Covering a molecule with small reduced density matrices: one Si–C σ bond and two Si–H σ bonds of silylacetylene with its C2–Si bond stretched to 2.10 Å

Silylacetylene (C₂H₄Si, SMILES C#C[SiH3], with its heavy atoms numbered from the left), with its C2–Si bond stretched from 1.85 to 2.10 Å. Bond lengths in Å: Si–H5, Si–H6 1.47. We keep 6 electrons in 6 localized RHF/def2-SVP orbitals, and freeze the other 24. Filled in the mean field: 1 = σ(Si–H5), 2 = σ(Si–H6), 3 = σ(C2–Si). Empty: 4 = σ*(C2–Si), 5 = σ*(Si–H5), 6 = σ*(Si–H6).

H = Σ h_pq E_pq + ½ Σ (pq|rs)(E_pq E_rs − δ_qr E_ps), where E_pq = a_p†a_q + b_p†b_q, and a and b annihilate up and down electrons. Our bounds are for this finite model, defined by these rounded integrals, with h_pq = h_qp, (pq|rs) = (qp|rs) = (rs|pq) and all others zero. Repulsion integrals under 10 were replaced by their mean field. All energies are in millihartree.
h11 = −2220, h22 = −2219, h33 = −2187, h44 = −1677, h55 = −1592, h66 = −1592, h12 = −68, h13 = −61, h14 = 37, h15 = −75, h16 = −68, h23 = −61, h24 = 37, h25 = −68, h26 = −75, h34 = 71, h35 = −35, h36 = −35, h45 = 29, h46 = 29, h56 = −52
(11|11) = 595, (11|22) = 270, (11|33) = 253, (11|44) = 302, (11|55) = 494, (11|66) = 294, (22|22) = 594, (22|33) = 253, (22|44) = 302, (22|55) = 294, (22|66) = 494, (33|33) = 584, (33|44) = 442, (33|55) = 279, (33|66) = 279, (44|44) = 408, (44|55) = 314, (44|66) = 314, (55|55) = 460, (55|66) = 309, (66|66) = 459
(14|14) = 18, (15|15) = 113, (16|16) = 16, (24|24) = 18, (25|25) = 16, (26|26) = 113, (34|34) = 100, (35|35) = 11, (36|36) = 11, (45|45) = 23, (46|46) = 23, (56|56) = 21
(11|15) = −82, (11|24) = 10, (11|25) = 34, (11|26) = 42, (11|34) = −41, (11|35) = 30, (11|46) = 18, (11|56) = 23, (22|14) = 10, (22|15) = 42, (22|16) = 34, (22|26) = −82, (22|34) = −41, (22|36) = 30, (22|45) = 18, (22|56) = 23, (33|13) = 10, (33|14) = −28, (33|15) = 37, (33|23) = 10, (33|24) = −28, (33|26) = 37, (33|34) = 94, (33|35) = −14, (33|36) = −14, (33|45) = −40, (33|46) = −40, (33|56) = −11, (44|14) = −10, (44|15) = 40, (44|24) = −10, (44|26) = 40, (44|34) = 33, (44|45) = −16, (44|46) = −16, (55|15) = −63, (55|25) = 22, (55|26) = 40, (55|34) = −38, (55|35) = 22, (55|56) = 13, (66|15) = 40, (66|16) = 22, (66|26) = −62, (66|34) = −38, (66|36) = 22, (66|56) = 13
(13|15) = 10, (14|45) = 17, (15|16) = 10, (16|56) = 13, (23|26) = 10, (24|46) = 17, (25|26) = 10, (25|56) = 13, (34|35) = −17, (34|36) = −17, (34|45) = −11, (34|46) = −11

We want to raise a lower bound on the energy E of the lowest singlet by treating small clusters of orbitals exactly. Which clusters should they be, and how much does it matter that they agree where they overlap? The variational 2-RDM (two-electron reduced density matrix) lower bound, or bootstrap, is a semidefinite program. Its unknowns are the one- and two-body moments (expectation values), and it minimizes ⟨H⟩ under conditions that the true state meets. The moments that it finds, the minimizer, need not be those of any state. They can be taken real, and averaged over spin rotations. We start with the sum rules ⟨N⟩ = 6, ⟨E_pq N⟩ = 6⟨E_pq⟩ and ⟨S²⟩ = 0, and with ⟨O†O⟩ ≥ 0 for every O that removes two electrons (the P condition), adds two (Q) or moves one (G). At each step we try several further conditions, and keep the cheapest that gains at least half as much as the best.

For orbital 1, say, α1 = a1†a1, β1 = b1†b1, α1′ = 1 − α1, n1 = E11, m1 = 2 − n1, and z1 and d1 project on zero and double occupation. A configuration lists the number of electrons in each orbital. The upper bound comes from a trial state, here the lowest singlet eigenvector, at −8406.357. Its main configurations, with their weights rounded down, are 222000 97.4%, 220200 0.78%, 202002 0.78%, 022020 0.77%, 220110 0.04%, 220101 0.04%. Numbers are computed in floating point unless they are called proved. Proved bounds are rounded outwards. Unproved energies and gains can be off by 1 in their last digit, as we round them so that they add up. Working uses the printed numbers, an expectation value given without working uses the unrounded moments, and a 0 may be a small number rounded.

Step 1. P, Q and G give −8408.114, which leaves a gap of 1.757. We show a few of the moments, rounded, in units of 10⁻⁵. We mostly pick ones that differ a lot from the trial state's, or that a test below depends on.
moment | meaning | trial state | minimizer
d5 | σ*(Si–H5) doubly occupied | 811 | 915
m1n4 | holes in σ(Si–H5) times electrons in σ*(C2–Si) | 91 | 1686
m2n4 | holes in σ(Si–H6) times electrons in σ*(C2–Si) | 91 | 1686
E51² | a pair from σ(Si–H5) to σ*(Si–H5) | −17724 | −18558
E62² | a pair from σ(Si–H6) to σ*(Si–H6) | −17753 | −18582
E64m1 | an electron from σ*(C2–Si) to σ*(Si–H6), times holes in σ(Si–H5) | −1 | 688
E64n5 | an electron from σ*(C2–Si) to σ*(Si–H6), times electrons in σ*(Si–H5) | −5 | 619
Against the trial state, the minimizer changes the terms of H that move no electrons by +3.05. Among the others, it saves most on moving a pair from σ(Si–H5) to σ*(Si–H5) (−0.94), then a pair from σ(Si–H6) to σ*(Si–H6) (−0.94), then a pair from σ(C2–Si) to σ*(C2–Si) (−0.62).
With K = n4 + n5 + n6 electrons excited, ⟨K(K − 1)⟩/⟨K⟩ would be 1 for double excitations alone. It is 1.03 in the trial state and 2.46 in the minimizer, whose excitations come in larger bunches.

Erdahl's T1 condition is ⟨O†O + OO†⟩ ≥ 0 for any sum O of products of three annihilators. The three-body terms cancel. T2 is like T1, but for products of a creator followed by two annihilators. The negative eigenvalues of the whole T1 matrix, over spin orbitals, add up to −11593 in those units, with most weight on products of the orbitals 156 (6%), 256 (6%), 346 (5%) and 345 (5%). Those of T2 add up to −49532, led by 4†35 (2%), 4†36 (2%), 6†24 (2%) and 5†14 (2%).

To find the numbered tests, we scan thousands of simple inequalities at the minimizer, and pick a few that it breaks, favouring short ones with a large estimated gain.

(1) This tests the amplitude for moving an electron from σ*(Si–H5) to σ*(Si–H6) with the T2 operators u = b5†a4a5, v = b5†a5a6 and w = b5†a4a6, writing (u,v) for ⟨u†v + vu†⟩.
(u,u) = ⟨α4α5β5′ + α4′α5′β5⟩ = ⟨β5 + α4α5 − α4β5 − α5β5⟩ = 935 + 397 − 412 − 915 = 5
(v,v) = ⟨α5β5′α6 + α5′β5α6′⟩ = ⟨β5 − α5β5 + α5α6 − β5α6⟩ = 935 − 915 + 260 − 265 = 15
(w,w) = ⟨α4β5′α6 + α4′β5α6′⟩ = ⟨β5 − α4β5 + α4α6 − β5α6⟩ = 935 − 412 + 397 − 265 = 655
(u,v) = ⟨−a6†a4α5 + a6†a4β5⟩ = −148 + 161 = 13
(u,w) = ⟨a6†a5α4 − a6†a5β5⟩ = −149 − 59 = −208
(v,w) = ⟨−a5†a4β5 + a5†a4α6⟩ = −(−34) + 148 = 182
For O = 3u − 3v + w, (O,O) = 9(5) + 9(15) + 655 − 18(13) + 6(−208) − 6(182) = −1739, which is impossible. The trial state gives 631.

(2) This tests the amplitude for moving an electron from σ*(Si–H5) to σ*(Si–H6) with the T1 operators u = b1a4a5, v = b1a5a6 and w = b1a4a6.
(u,u) = ⟨β1α4α5 + β1′α4′α5′⟩ = ⟨β1′ − β1′α4 − β1′α5 + α4α5⟩ = 940 − 419 − 906 + 397 = 12
(v,v) = ⟨β1α5α6 + β1′α5′α6′⟩ = ⟨β1′ − β1′α5 − β1′α6 + α5α6⟩ = 940 − 906 − 318 + 260 = −24, which is already impossible
(w,w) = ⟨β1α4α6 + β1′α4′α6′⟩ = ⟨β1′ − β1′α4 − β1′α6 + α4α6⟩ = 940 − 419 − 318 + 397 = 600
(u,v) = ⟨a6†a4β1′ − a6†a4α5⟩ = 170 − 148 = 22
(u,w) = ⟨−a6†a5β1′ + a6†a5α4⟩ = −70 + (−149) = −219
(v,w) = ⟨−a5†a4β1′ + a5†a4α6⟩ = −(−19) + 148 = 167
For O = 2u − 2v + w, (O,O) = 4(12) + 4(−24) + 600 − 8(22) + 4(−219) − 4(167) = −1168, which is impossible. The trial state gives 598.

We can ask that a few orbitals have a positive reduced density matrix, with only the electron numbers and spins that the other orbitals can complete. Its higher moments are new unknowns, shared with any other condition on those orbitals.
A condition's cost is its number of Lagrange multipliers: one for an equation or inequality, and r(r + 1)/2 for each spin block with r rows, which makes 2034 for P, Q and G. Its least eigenvalue is that of its matrix at the current minimizer, in the moments' units, with a row for each distinct product of operators. Its gain is the rise in the bound when we add it and solve again. A density matrix has a row for each allowed state. Higher moments are chosen to make the least eigenvalue as large as possible, even where kept conditions share them.
We rank the small sets of orbitals by an estimate of their gain, and try the leading ones and a few others. Once we have kept two sets of four orbitals, we rank only sets of three, and try a set of four only if a test points to it or it was a runner-up in the last step.
condition | cost | least eigenvalue | gain
density matrix of {1,4,6} | 105 | −22 | 0.131
density matrix of {2,4,5} | 105 | −22 | 0.130
density matrix of {2,4,6} | 105 | −26 | 0.260
density matrix of {4,5,6} | 105 | −29 | 0.345
density matrix of {1,4,5,6} | 860 | −20 | 1.151
density matrix of {2,4,5,6} | 860 | −20 | 1.151
We keep the density matrix of {1,4,5,6}, and the gap falls to 0.606.

T2′ extends T2 by letting each of its two squares add its own single annihilators, on any of the same orbitals, to O. Braces limit O to some orbitals. Doublet or quartet limits O to that spin. An independent density matrix keeps its higher moments to itself, which matters only if it has two or more orbitals in common with another. Three-positivity is ⟨O†O⟩ ≥ 0 for every O with terms of degree one and three, with the three-body moments as new unknowns.
How much of that density matrix was needed? Each of these follows from it, and is tried in its place.
condition | cost | least eigenvalue | gain | part of its gain
T1 on {1,4,5,6} | 220 | −229 | 0.267 | 23%
quartet T2 on {1,4,5,6} | 300 | −321 | 0.559 | 49%
density matrices of {1,4,5}, {1,4,6}, {1,5,6} and {4,5,6} | 420 | −32 | 0.876 | 76%
independent density matrices of {1,4,5}, {1,4,6}, {1,5,6} and {4,5,6} | 420 | – | 0.806 | 70%
T2′ on {1,4,5,6} | 2928 | −705 | 0.909 | 79%
T1 on {1,4,5,6} plus T2′ on {1,4,5,6} | 3148 | – | 0.909 | 79%
three-positivity on {1,4,5,6} | 5732 | −443 | 1.117 | 97%

Step 2.
moment | meaning | trial state | minimizer
m1n5 | holes in σ(Si–H5) times electrons in σ*(Si–H5) | 3223 | 3352
m2m3 | holes in σ(Si–H6) times holes in σ(C2–Si) | 41 | 1302
m2n4 | holes in σ(Si–H6) times electrons in σ*(C2–Si) | 91 | 1378
E51² | a pair from σ(Si–H5) to σ*(Si–H5) | −17724 | −17984
E63n5 | an electron from σ(C2–Si) to σ*(Si–H6), times electrons in σ*(Si–H5) | −7 | 167
⟨K(K − 1)⟩/⟨K⟩ is 1.56, against 1.03 in the trial state.

(3) This tests the amplitude for moving an electron from σ(C2–Si) to σ*(Si–H6) with the T1 operators u = a1b3a5, v = a1a5b6 and w = b1a3a5.
(u,u) = ⟨α1β3α5 + α1′β3′α5′⟩ = ⟨α5 + α1′β3′ − α1′α5 − β3′α5⟩ = 891 + 18 − 838 − 52 = 19
(v,v) = ⟨α1α5β6 + α1′α5′β6′⟩ = ⟨α1′ − α1′α5 − α1′β6 + α5β6⟩ = 888 − 838 − 56 + 47 = 41
(w,w) = ⟨β1α3α5 + β1′α3′α5′⟩ = ⟨α5 + β1′α3′ − β1′α5 − α3′α5⟩ = 891 + 18 − 838 − 53 = 18
(u,v) = ⟨b6†b3α1′ − b6†b3α5⟩ = −28 − 66 = −94
(u,w) = ⟨−a1†b3†b1a3⟩ = −8
(v,w) = ⟨a1†b6†b1a3⟩ = −3
For O = 2u + 2v + w, (O,O) = 4(19) + 4(41) + 18 + 8(−94) + 4(−8) + 4(−3) = −538, which is impossible. The trial state gives 217.

(4) This tests the amplitude for moving a pair from σ(Si–H6) to σ(C2–Si) with the T2 operators u = b3†a2a6, v = b6†a2a6 and w = b2†a3a6.
(u,u) = ⟨α2β3′α6 + α2′β3α6′⟩ = ⟨α2′ − α2′β3′ − α2′α6 + β3′α6⟩ = 881 − 329 − 844 + 329 = 37
(v,v) = ⟨α2α6β6′ + α2′α6′β6⟩ = ⟨α6 − α2′α6 + α2′β6 − α6β6⟩ = 884 − 844 + 845 − 852 = 33
(w,w) = ⟨β2′α3α6 + β2α3′α6′⟩ = ⟨α3′ − β2′α3′ + β2′α6 − α3′α6⟩ = 952 − 329 + 845 − 331 = 1137
(u,v) = ⟨b6†b3α2′ − b6†b3α6⟩ = 41 − (−3) = 44
(u,w) = ⟨−a3†b3†b2a2⟩ = −232
(v,w) = ⟨−a3†b6†b2a2⟩ = 27
For O = 6u − 4v + w, (O,O) = 36(37) + 16(33) + 1137 − 48(44) + 12(−232) − 8(27) = −2115, which is impossible. The trial state gives 2348.

condition | cost | least eigenvalue | gain if independent | gain
density matrix of {1,2,5} | 105 | −2.9 | 0.029 | 0.029
density matrix of {2,3,6} | 105 | −20 | – | 0.111
density matrix of {3,4,6} | 105 | −22 | 0.091 | 0.099
density matrix of {1,3,5,6} | 860 | −3.7 | 0.096 | 0.126
density matrix of {2,3,4,6} | 860 | −15 | 0.229 | 0.237
density matrix of {2,3,5,6} | 860 | −8.9 | 0.261 | 0.267
density matrix of {2,4,5,6} | 860 | −10 | 0.307 | 0.319
We keep the density matrix of {2,4,5,6}, and the gap falls to 0.287.

Step 3.
moment | meaning | trial state | minimizer
z2 | σ(Si–H6) empty | 829 | 848
m1m3 | holes in σ(Si–H5) times holes in σ(C2–Si) | 41 | 112
m2m3 | holes in σ(Si–H6) times holes in σ(C2–Si) | 41 | 112
E21 | an electron from σ(Si–H5) to σ(Si–H6) | 208 | 270
E62² | a pair from σ(Si–H6) to σ*(Si–H6) | −17753 | −17883

The negative eigenvalues of T1 add up to −869, led by 156 (8%), 256 (8%), 345 (7%) and 346 (7%). Those of T2 add up to −3170, led by 3†15 (5%), 3†26 (5%), 2†34 (4%) and 1†34 (4%).

(5) This tests the amplitude for moving an electron from σ(Si–H5) to σ(Si–H6) with the T2 operators u = b1†a1a2, v = b2†a1a2 and w = b3†a1a2.
(u,u) = ⟨α1β1′α2 + α1′β1α2′⟩ = ⟨β1′ − α1′β1′ + α1′α2′ − β1′α2′⟩ = 864 − 845 + 12 − 20 = 11
(v,v) = ⟨α1α2β2′ + α1′α2′β2⟩ = ⟨β2′ + α1′α2′ − α1′β2′ − α2′β2′⟩ = 867 + 12 − 20 − 848 = 11
(w,w) = ⟨α1α2β3′ + α1′α2′β3⟩ = ⟨β3′ + α1′α2′ − α1′β3′ − α2′β3′⟩ = 931 + 12 − 31 − 31 = 881
(u,v) = ⟨−b2†b1 + b2†b1α1′ + b2†b1α2′⟩ = −135 + 58 + 58 = −19
(u,w) = ⟨−b3†b1 + b3†b1α1′ + b3†b1α2′⟩ = −107 + 47 + (−4) = −64
(v,w) = ⟨−b3†b2 + b3†b2α1′ + b3†b2α2′⟩ = −108 + (−4) + 47 = −65
For O = 6u + 6v + w, (O,O) = 36(11) + 36(11) + 881 + 72(−19) + 12(−64) + 12(−65) = −1243, which is impossible. The trial state gives 322.

condition | cost | least eigenvalue | gain if independent | gain
density matrix of {1,2,3} | 105 | −2.1 | – | 0.018
density matrix of {1,2,4} | 105 | −0.96 | 0.009 | 0.019
density matrix of {1,2,5} | 105 | −0.79 | 0.007 | 0.008
density matrix of {1,2,6} | 105 | −0.79 | 0.007 | 0.008
density matrix of {2,3,6} | 105 | −1.2 | 0.007 | 0.008
density matrix of {2,3,5,6} | 860 | −0.80 | 0.038 | 0.050
The last addition has cut the gain of the density matrix of {2,3,6} from 0.111 to 0.008. We keep the density matrix of {2,3,5,6}, and the gap falls to 0.237.

Step 4.
moment | meaning | trial state | minimizer
z1 | σ(Si–H5) empty | 827 | 842
m1m3 | holes in σ(Si–H5) times holes in σ(C2–Si) | 41 | 99
m3n5 | holes in σ(C2–Si) times electrons in σ*(Si–H5) | 136 | 193
E21 | an electron from σ(Si–H5) to σ(Si–H6) | 208 | 261
E51² | a pair from σ(Si–H5) to σ*(Si–H5) | −17724 | −17844
Against the trial state, the minimizer changes the terms of H that move no electrons by +0.701. Among the others, it saves most on moving a pair from σ(Si–H5) to σ*(Si–H5) (−0.135), then a pair from σ(Si–H6) to σ*(Si–H6) (−0.131), then an electron from σ(Si–H5) to σ(Si–H6) (−0.072).

(6) This tests the amplitude for moving an electron from σ(Si–H5) to σ(Si–H6) with the T2 operators u = b1†a1a2, v = b2†a1a2 and w = b2†a1a5.
(u,u) = ⟨α1β1′α2 + α1′β1α2′⟩ = ⟨β1′ − α1′β1′ + α1′α2′ − β1′α2′⟩ = 861 − 842 + 11 − 19 = 11
(v,v) = ⟨α1α2β2′ + α1′α2′β2⟩ = ⟨β2′ + α1′α2′ − α1′β2′ − α2′β2′⟩ = 862 + 11 − 19 − 844 = 10
(w,w) = ⟨α1β2′α5 + α1′β2α5′⟩ = ⟨α1′ − α1′β2′ − α1′α5 + β2′α5⟩ = 861 − 19 − 822 + 31 = 51
(u,v) = ⟨−b2†b1 + b2†b1α1′ + b2†b1α2′⟩ = −131 + 58 + 58 = −15
(u,w) = ⟨−a5†b1†b2a2⟩ = −8
(v,w) = ⟨−a5†a2α1′ + a5†a2β2′⟩ = −8 + (−2) = −10
For O = 3u + 3v + w, (O,O) = 9(11) + 9(10) + 51 + 18(−15) + 6(−8) + 6(−10) = −138, which is impossible. The trial state gives 193.

condition | cost | least eigenvalue | gain if independent | gain
density matrix of {1,2,3} | 105 | −2.0 | 0.016 | 0.018
density matrix of {1,2,4} | 105 | −0.62 | 0.006 | 0.016
density matrix of {1,2,5} | 105 | −0.64 | 0.006 | 0.006
density matrix of {1,2,6} | 105 | −0.61 | 0.006 | 0.007
density matrix of {2,3,4} | 105 | 0.11 | 0.000 | 0.003
We keep the density matrix of {1,2,3}, and the gap falls to 0.219.

In one more step we solve with 5 conditions, but the one that we would keep narrows the gap by only 5%. We stop without it.

These four additions cost 2685. Leaving out each addition in turn would lose 0.220, 0.094, 0.050 and 0.018. For comparison, P, Q and G would leave 0.446 with the density matrices of all triples at a cost of 2100, or 0.191 with all of T1 at a cost of 2695, or 0.005 with all of T2′ at a cost of 30201.

For the conditions that we kept, the Lagrange multipliers write H as a constant plus terms with nonnegative expectation values (a sum-of-squares certificate, too long to print). Rounding them and the trial state, checking in exact arithmetic and rounding the result outwards proves −8406.576 ≤ E ≤ −8406.356.
Evaluating the certificate in the trial state shows where the remaining gap is, rounded so as to add up: 0.023 in P, 0.035 in Q, 0.088 in G, 0.033 in the density matrix of {1,4,5,6}, 0.020 in the density matrix of {2,4,5,6}, 0.013 in the density matrix of {2,3,5,6} and 0.007 in the density matrix of {1,2,3}.